Smearing bounds for a quantum plasma of three species

Point charges Z fill space on a rigid background of charge density −3/(4πr_s³), with Coulomb forces, in Hartree units. We bound the ground-state energy per particle, ε, at r_s = 0.15, 0.3, 3 and 15.

Species | Fixed share | Z | Mass | Statistics
A | 0.1 | 1 | 1 | Bose
B | 0.8 | 2 | 3 | Bose
C | 0.1 | 3 | 4 | Bose

Bounds are rounded outwards (lower ones down, upper ones up), and each species' trial energy is rounded up. Gaps come from the printed numbers.

Following Lieb and Narnhofer, smear each charge over a radius R, with a share Q(y) of it within yR. By Newton's theorem that lowers the repulsion, and with the self-energies Z²α/R added the electrostatic energy is positive. Here α = (1 + ∫₀¹Q²/y² dy)/2. The background costs ZβR²/(2r_s³) more, with β = ∫₀¹y² dQ. The best R = r_s∛(Zα/β) bounds the potential energy by −cZ^(5/3)/r_s, where c = (3/2)∛(α²β).

(a) The density ∝ y²(1 + 4y)(1 − y)² has Q = 6y⁵ + 10y⁶ − 30y⁷ + 15y⁸, so Q²/y² = 36y⁸ + 120y⁹ − 260y¹⁰ − 420y¹¹ + 1200y¹² − 900y¹³ + 225y¹⁴. Then 2α = 1 + 4 + 12 − 260/11 − 35 + 1200/13 − 450/7 + 15 = 1387/1001, and β = 30/7 + 15/2 − 70/3 + 12 = 19/42. So ∛(α/β) = 1.153 and c ≤ 0.9016.

(b) The density ∝ y²(1 + 4y²)(1 − y³) has Q = (56/69)y⁵ + (160/69)y⁷ − (35/69)y⁸ − (112/69)y¹⁰, so Q²/y² = (3136/4761)y⁸ + (17920/4761)y¹⁰ − (3920/4761)y¹¹ + (25600/4761)y¹² − (23744/4761)y¹³ + (1225/4761)y¹⁴ − (35840/4761)y¹⁵ + (7840/4761)y¹⁶ + (12544/4761)y¹⁸. Then 2α = 1 + 3136/42849 + 17920/52371 − 980/14283 + 25600/61893 − 1696/4761 + 245/14283 − 2240/4761 + 7840/80937 + 12544/90459 = 2347942900/1979152461, and β = 40/69 + 1120/621 − 28/69 − 280/207 = 388/621. So ∛(α/β) = 0.9828 and c ≤ 0.9053.

(c) The density ∝ y³(1 − y⁴) has Q = (5/2)y⁶ − (3/2)y¹⁰, so Q²/y² = (25/4)y¹⁰ − (15/2)y¹⁴ + (9/4)y¹⁸. Then 2α = 1 + 25/44 − 1/2 + 9/76 = 248/209, and β = 15/8 − 5/4 = 5/8. So ∛(α/β) = 0.9828 and c ≤ 0.9056.

The uniform ball has α = β = 3/5 and c = 9/10, the best of these. Here ⟨Z^(5/3)⟩ = 0.1 + 0.8 × 3.1748 + 0.1 × 6.2403 = 3.2639, which one radius for all would raise to ∛(⟨Z²⟩²⟨Z⟩) = ∛(4.2² × 2) = 3.2798. The kinetic energy is dropped. From above, bosons take a Bogoliubov state or a bcc crystal of Gaussians. The species are either mixed but independent, or apart in neutral domains, and the table has each one's energy per particle.

r_s | 0.15 | 0.3 | 3 | 15
ε ≥, uniform balls of one radius | −19.68 | −9.840 | −0.9840 | −0.1968
ε ≥, (a) | −19.62 | −9.810 | −0.9810 | −0.1962
ε ≥, (b) | −19.70 | −9.850 | −0.9850 | −0.1970
ε ≥, (c) | −19.71 | −9.853 | −0.9853 | −0.1971
ε ≥, uniform balls with R ∝ ∛Z | −19.59 | −9.792 | −0.9792 | −0.1959
A mixed | −0.64 (Bogoliubov) | −0.352 (Bogoliubov) | −0.0466 (crystal) | −0.0162 (crystal)
B mixed | −6.28 (Bogoliubov) | −3.280 (Bogoliubov) | −0.6689 (crystal) | −0.1571 (crystal)
C mixed | −11.16 (crystal) | −6.835 (crystal) | −0.8930 (crystal) | −0.1893 (crystal)
ε ≤, mixed | −6.20 | −3.342 | −0.6290 | −0.1462
A apart | −1.46 (Bogoliubov) | −0.827 (Bogoliubov) | −0.1081 (Bogoliubov) | −0.0339 (crystal)
B apart | −6.72 (Bogoliubov) | −3.519 (Bogoliubov) | −0.7123 (crystal) | −0.1685 (crystal)
C apart | −15.36 (crystal) | −10.754 (crystal) | −1.6127 (crystal) | −0.3503 (crystal)
ε ≤, apart | −7.05 | −3.973 | −0.7419 | −0.1732
best gap/(0.9⟨Z^(5/3)⟩/r_s) | 64% | 59% | 24% | 12%